Band minimum with Rashba spin–orbit coupling, in a rectangular lattice with plane group p2mg

A spin-½ particle in the infinite plane has H = p² + 0.6 p₁σy − 0.6 p₂σx + V, where p₁ and p₂ are the components of −i∇ along ∇x and across it (on the side of ∇y), and

V = 1.5 C₁ + C₂
C₁ = sin x sin y
C₂ = sin x sin 2y

The coordinates are the phases bᵢ·r of the cell's reciprocal basis, so ∇² = ∂x² + 2∂y², with energies in units of ħ²b₁²/2m. Reciprocal vectors G = (h, j) have integer entries, and |G|² = h² + 2j². Bound its least energy E₁ over all Bloch vectors.

Bounds are rounded outwards (lower ones down, upper ones up), and squared distances are rounded up. Percentages come from the printed numbers.

Term by term V ≥ −(1.5×1 + 1×1) = −2.5, and subdividing the cell proves V ≥ v = −2.18. First bound E₀, the least energy of p² + V, whose eigenfunction is positive and so fully symmetric.

function | t = p² | mean square
f₁ = 1 | 0 | 1
f₂ = cos y | 2 | 1/2
f₃ = sin x sin y | 3 | 1/4
f₄ = cos 2x | 4 | 1/2
f₅ = cos 2x cos y | 6 | 1/4
f₆ = cos 2y | 8 | 1/2
f₇ = sin x sin 2y | 9 | 1/4
f₈ = cos 2x cos 2y | 12 | 1/4
f₉ = cos 3y | 18 | 1/2
f₁₀ = cos 2x cos 3y | 22 | 1/4

C₁f₁ = f₃
C₂f₁ = f₇
Vf₁ = 1.5 f₃ + f₇
C₁f₃ = (1/4) f₁ − (1/4) f₄ − (1/4) f₆ + (1/4) f₈
C₂f₃ = (1/4) f₂ − (1/4) f₅ − (1/4) f₉ + (1/4) f₁₀
Vf₃ = 0.375 f₁ + 0.25 f₂ − 0.375 f₄ − 0.25 f₅ − 0.375 f₆ + 0.375 f₈ − 0.25 f₉ + 0.25 f₁₀

Orthogonal to f₁ and f₃, p² + V ≥ t + v ≥ 2 − 2.18 = −0.18. So E = −0.305 is a lower bound if the Schur complement of p² + V − E on f₁ and f₃ is nonnegative. Each other function lowers that by at most the product of its couplings over t + v − E, which leaves [[a, b], [b, c]], with
a = 0.305 − 0.25/7.125 ≥ 0.2699
c = 0.82625 − 0.03125/0.125 − 0.0703125/2.125 − 0.015625/4.125 − 0.0703125/6.125 − (9/256)/10.125 − 0.03125/16.125 − 0.015625/20.125 ≥ 0.5217
b = 0.375
As a > 0 and ac ≥ b², E₀ ≥ −0.305. From above, f₁ + u f₃ has energy (0.75 u + 0.75 u²)/(1 + 0.25 u²), and u = −0.47 gives E₀ ≤ −0.177. More functions give −0.2181 ≤ E₀ ≤ −0.2180.

Without V the least energy is min [p² − 0.6 |p|] = −0.09, so E₁ ≥ −2.270. Multiplying the minimizing spinor plane wave by that eigenfunction gives E₁ ≤ E₀ − 0.09 ≤ −0.308. Completing squares, H = (p₁ + 0.3σy)² + (p₂ − 0.3σx)² − 0.18 + V. A gauge field, even a matrix one, can't bring the kinetic energy below that of the spinor's modulus, so this diamagnetic inequality gives E₁ ≥ E₀ − 0.18 ≥ −0.399. Or give a share s of p² to the spin terms and the rest to V, and add the two parts' least energies. These rows include the best of s = 0.1, 0.2, …, 0.9:

s | spin part ≥ | lattice part ≥ | E₁ ≥
0.2 | −0.450 | −0.274 | −0.724
0.4 | −0.225 | −0.366 | −0.591
0.6 | −0.150 | −0.537 | −0.687

V's symmetries, with the spin turned to match, and time reversal leave 1/4 of the zone, a quadrilateral with corners Γ = (0, 0), X = (1/2, 0), Y = (0, 1/2) and S = (1/2, 1/2). Keep 214 spinor waves, and use H ≥ p² − 0.6 |p| − 2.18 on the rest, with |p| ≥ |G| − max |k|, in a Schur complement at energy 0.8, to get a lower matrix. Cut the domain into cells, and let μ be the lower matrix's least eigenvalue at k, which is at most the lowest band there. For any point c, μ − |k − c|² is concave in k, so its least value at the corners bounds the whole cell. With rounded entries, eight triangles give E₁ ≥ −0.349:

corners | μ there | c | squared distance to c | least difference
Γ, (0, 1/4), (1/4, 1/4) | −0.245, −0.317, −0.305 | (0.1, 0.2) | 0.090, 0.015, 0.028 | −0.335
Γ, (1/4, 0), (1/4, 1/4) | −0.245, −0.323, −0.305 | (0.25, 0.11) | 0.087, 0.025, 0.040 | −0.348
(0, 1/4), Y, (1/4, 1/4) | −0.317, −0.202, −0.305 | (0.1, 0.26) | 0.011, 0.126, 0.023 | −0.328
(1/4, 0), (3/8, 1/8), (1/4, 1/4) | −0.323, −0.312, −0.305 | (0.25, 0.11) | 0.025, 0.017, 0.040 | −0.348
(1/4, 0), X, (3/8, 1/8) | −0.323, −0.292, −0.312 | (0.31, 0.04) | 0.007, 0.040, 0.019 | −0.332
(1/4, 1/4), Y, S | −0.305, −0.202, −0.097 | (0.19, 0.31) | 0.011, 0.109, 0.169 | −0.316
(1/4, 1/4), X, (1/2, 1/4) | −0.305, −0.292, −0.241 | (0.37, 0.13) | 0.044, 0.051, 0.046 | −0.349
(1/4, 1/4), (1/2, 1/4), S | −0.305, −0.241, −0.097 | (1/4, 1/4) | 0, 0.063, 0.188 | −0.305

Ritz's value at about (0.305, 0), found by the bisection below, gives E₁ ≤ −0.324676. The slack is the distance to the best upper bound, as a share of E₀ − E₁ ≈ 0.107. Now bisect the worst cell repeatedly, each half keeping its parent's bound if that is better. Here the corner values and distances aren't rounded.

method | E₁ ≥ | slack | time
diamagnetic | −0.399 | 69% | –
sharing, s = 0.4 | −0.591 | 249% | –
two triangles | −0.379 | 51% | 89 ms
eight triangles | −0.346 | 20% | 0.5 s
30 triangles | −0.3261 | 1.3% | 2.0 s
120 triangles | −0.324678 | 0.0019% | 7.9 s

So −0.324678 ≤ E₁ ≤ −0.324676. At Γ the band is at least −0.245, so the minimum isn't there. The spin terms gain between 1.18 and 1.19 times what they do without V. At other couplings:

spin–orbit terms times | E₀ − E₁ | without V | a near-best k
0.5 | [0.026, 0.027] | 0.023 | (0.15, 0)
1 | [0.106, 0.107] | 0.090 | (0.30, 0)
1.5 | [0.243, 0.244] | 0.203 | (0.46, 0)